Six impenetrable particles of unequal masses

Point particles of masses 4, 3, 6, 3, 3 and 6 keep that order in a hard box of length 1. H = −Σ(1/mᵢ)∂ᵢ², and ψ vanishes at every contact, so this is a billiard in a 6-simplex. Bound its ground energy E, in units of π².

Bounds are rounded outwards (lower ones down, upper ones up). Percentages come from the printed bounds.

Equal masses m are free fermions with E = 91/m, and adding mass lowers E, so 91/6 ≤ E ≤ 91/3.

Let s₀, …, s₆ be the gaps. Their product φ is positive, and its local energy Hφ/φ, whose minimum is a lower bound (Barta), is 1/(2s₀s₁) + 2/(3s₁s₂) + 1/(3s₂s₃) + 2/(3s₃s₄) + 2/(3s₄s₅) + 1/(3s₅s₆). Apply AM–GM with the weights (8, 7, 5, 8, 7, 7)/42. The resulting monomial is least at s = (8, 15, 12, 13, 15, 14, 7)/84, so π²E ≥ 8×42³/(7⁷·8⁸·12¹²·13¹³·14¹⁴·15³⁰·21¹⁴·24⁸·30⁵·32⁸·42⁷)^(1/42), or E ≥ 14.24.

Dropping the kinetic energy of every (k + 1)-th particle turns it into a wall that may stand anywhere. A block between walls costs e/length², and by Hölder the blocks together cost at least (Σ∛e)³. Unequal blocks are triangles and tetrahedra, certified by finite elements. Their e and all cube roots are rounded down.

k | frozen particles | blocks' masses and e | cost
1 | 1, 3, 5 | (3) 1/3; (3) 1/3; (6) 1/6 | (0.693 + 0.693 + 0.550)³ ≥ 7.256
1 | 2, 4, 6 | (4) 1/4; (6) 1/6; (3) 1/3 | (0.629 + 0.550 + 0.693)³ ≥ 6.560
2 | 1, 4 | (3, 6) 1.214; (3, 6) 1.214 | (1.066 + 1.066)³ ≥ 9.690
2 | 2, 5 | (4) 1/4; (6, 3) 1.214; (6) 1/6 | (0.629 + 1.066 + 0.550)³ ≥ 11.31
2 | 3, 6 | (4, 3) 1.450; (3, 3) 5/3 | (1.131 + 1.185)³ ≥ 12.42
3 | 1, 5 | (3, 6, 3) 3.907; (6) 1/6 | (1.575 + 0.550)³ ≥ 9.595
3 | 2, 6 | (4) 1/4; (6, 3, 3) 3.752 | (0.629 + 1.553)³ ≥ 10.38
3 | 3 | (4, 3) 1.450; (3, 3, 6) 3.752 | (1.131 + 1.553)³ ≥ 19.33
3 | 4 | (4, 3, 6) 3.381; (3, 6) 1.214 | (1.500 + 1.066)³ ≥ 16.89

Each particle moves in k of its k + 1 rows, so E ≥ 7.256 + 6.560 ≥ 13.81, E ≥ (9.690 + 11.31 + 12.42)/2 ≥ 16.71 and E ≥ (9.595 + 10.38 + 19.33 + 16.89)/3 ≥ 18.73. From above, try Πsᵃ, with a power a for each gap.

gap | adjacent Σ1/m | a | Σ(1/m)/(2a − 1) | mean s
s₀ | 1/4 | 5/4 | 1/6 | 3.5/27 = 0.130
s₁ | 1/4 + 1/3 = 7/12 | 3/2 | 7/24 | 4/27 = 0.148
s₂ | 1/3 + 1/6 = 1/2 | 3/2 | 1/4 | 4/27 = 0.148
s₃ | 1/6 + 1/3 = 1/2 | 3/2 | 1/4 | 4/27 = 0.148
s₄ | 1/3 + 1/3 = 2/3 | 7/4 | 4/15 | 4.5/27 = 0.167
s₅ | 1/3 + 1/6 = 1/2 | 3/2 | 1/4 | 4/27 = 0.148
s₆ | 1/6 | 1 | 1/6 | 3/27 = 0.111

With Σ(2a + 1) = 27 and the fourth column's sum, Dirichlet's integral gives π²E ≤ 26×25×(197/120)/4. A polynomial factor improves on it:

degree | terms | E ≤ | excess over 19.33 | time
0 | 1 | 27.03 | 40% | 6 ms
1 | 7 | 26.89 | 39% | 7 ms
2 | 28 | 24.93 | 29% | 8 ms
3 | 84 | 24.49 | 27% | 20 ms

So 19.33 ≤ E ≤ 24.49, where the lower bound is the cost of freezing particle 3, since each row is a bound by itself. The last trial state has the mean gaps (0.119, 0.157, 0.151, 0.151, 0.167, 0.150, 0.105).